A two-electron InAs quantum dot in a magnetic field

Two electrons move in a continuous plane with ħω₀ = 3 meV of parabolic confinement and a perpendicular field of 0.3 T. InAs is modelled by one band with m* = 0.023, dielectric constant 15.2 and |g*| = 15, taking 1 hartree = 27211.4 meV and μ_B = 0.057884 meV/T as exact. Is the ground state a singlet or a triplet?

Bounds on ε, on energies and on the fields at which levels change order are rounded outwards (lower ones down, upper ones up). Percentages come from the printed bounds.

In meV, ½ħω_c = 0.057884 × 0.3/0.023 = 0.755009, ħω = √(3² + 0.755009²) = 3.09355, and the effective hartree is 27211.4 × 0.023/15.2² = 2.70889. So the relative motion is p² + r²/4 + λ/r with λ = √(2.70889/3.09355) = 0.935766. If λ/r raises its lowest level of angular momentum m by ε, the energy is 3.09355(2 + m + ε) − 0.755009m, less 15 × 0.057884 × 0.3 = 0.26048 for the triplets of odd m. Only m ≥ 0 can win.

In the free state, Bazley gives ε ≥ min(λ/⟨r⟩, 2), and first order ε ≤ λ⟨r⟩/(2m + 1). The tangent 1/r ≥ 3/2a − r²/2a³ leaves an oscillator.
m | ⟨r⟩ | Bazley | a | tangent | first order
0 | √(π/2) | 0.746 | 1.6 | 0.8773 + 1(√0.5431 − 1), so 0.614 | 1.173
1 | (3/2)√(π/2) | 0.497 | 2.1 | 0.6684 + 2(√0.7979 − 1), so 0.454 | 0.587
2 | (15/8)√(π/2) | 0.398 | 2.5 | 0.5615 + 3(√0.8802 − 1), so 0.376 | 0.440

Now let f be that state times n powers of r. Rayleigh–Ritz gives upper bounds, and the inner projection λ/r ≥ λ|g⟩⟨g|r|g⟩⁻¹⟨g|, on the functions g = (free Hamiltonian − energy)f, gives lower ones.
m | at λ = 0 | simple bounds | n = 8
0 | 6.187 | [8.494, 9.816] | [9.11635, 9.11636]
1 | 8.265 | [9.802, 10.082] | [9.99710, 9.99711]
2 | 10.864 | [12.095, 12.226] | [12.19566, 12.19567]
The tangent at a = 2.9 puts m = 3 above 13.955 even with the Zeeman term, and rises by about 2.2 for each further m. So the ground state is the m = 0 singlet, with the m = 1 triplet 0.88074 to 0.88076 meV higher. Of the listed m, the simple bounds would leave m = 0 and 1 open.

The first five m have these energies at other fields, where a higher m may lie lower.
B (T) | ħω | λ | m = 0 | m = 1 | m = 2 | m = 3 | m = 4
0 | √(9 + 0²) = 3.000 | 0.9502 | [8.876, 8.877] | [10.704, 10.705] | [13.310, 13.311] | [16.101, 16.102] | [18.968, 18.969]
0.075 | √(9 + 0.1888²) = 3.006 | 0.9493 | [8.892, 8.893] | [10.470, 10.471] | [12.958, 12.959] | [15.501, 15.502] | [18.249, 18.250]
0.15 | √(9 + 0.3775²) = 3.024 | 0.9465 | [8.937, 8.938] | [10.274, 10.275] | [12.655, 12.656] | [14.961, 14.962] | [17.603, 17.604]
0.45 | √(9 + 1.133²) = 3.207 | 0.9191 | [9.404, 9.405] | [9.861, 9.862] | [11.917, 11.918] | [13.384, 13.385] | [15.711, 15.712]
0.6 | √(9 + 1.5100²) = 3.3586 | 0.8981 | [9.791, 9.792] | [9.852, 9.853] | [11.802, 11.803] | [12.908, 12.909] | [15.136, 15.137]
0.9 | √(9 + 2.265²) = 3.759 | 0.8489 | [10.800, 10.801] | [10.147, 10.148] | [11.976, 11.977] | [12.453, 12.454] | [14.578, 14.579]

These selected pairs of levels provably change order:
m | n | between (T) | width/upper end | time
0 and 1 | 2 | 0.6227 and 0.6251 | 0.38% | 0.29 s
0 and 1 | 3 | 0.62428 and 0.62439 | 0.018% | 0.29 s
0 and 1 | 4 | 0.62435 and 0.62437 | 0.0032% | 0.25 s
1 and 3 | 8 | 3.23693 and 3.23694 | 0.00031% | 0.34 s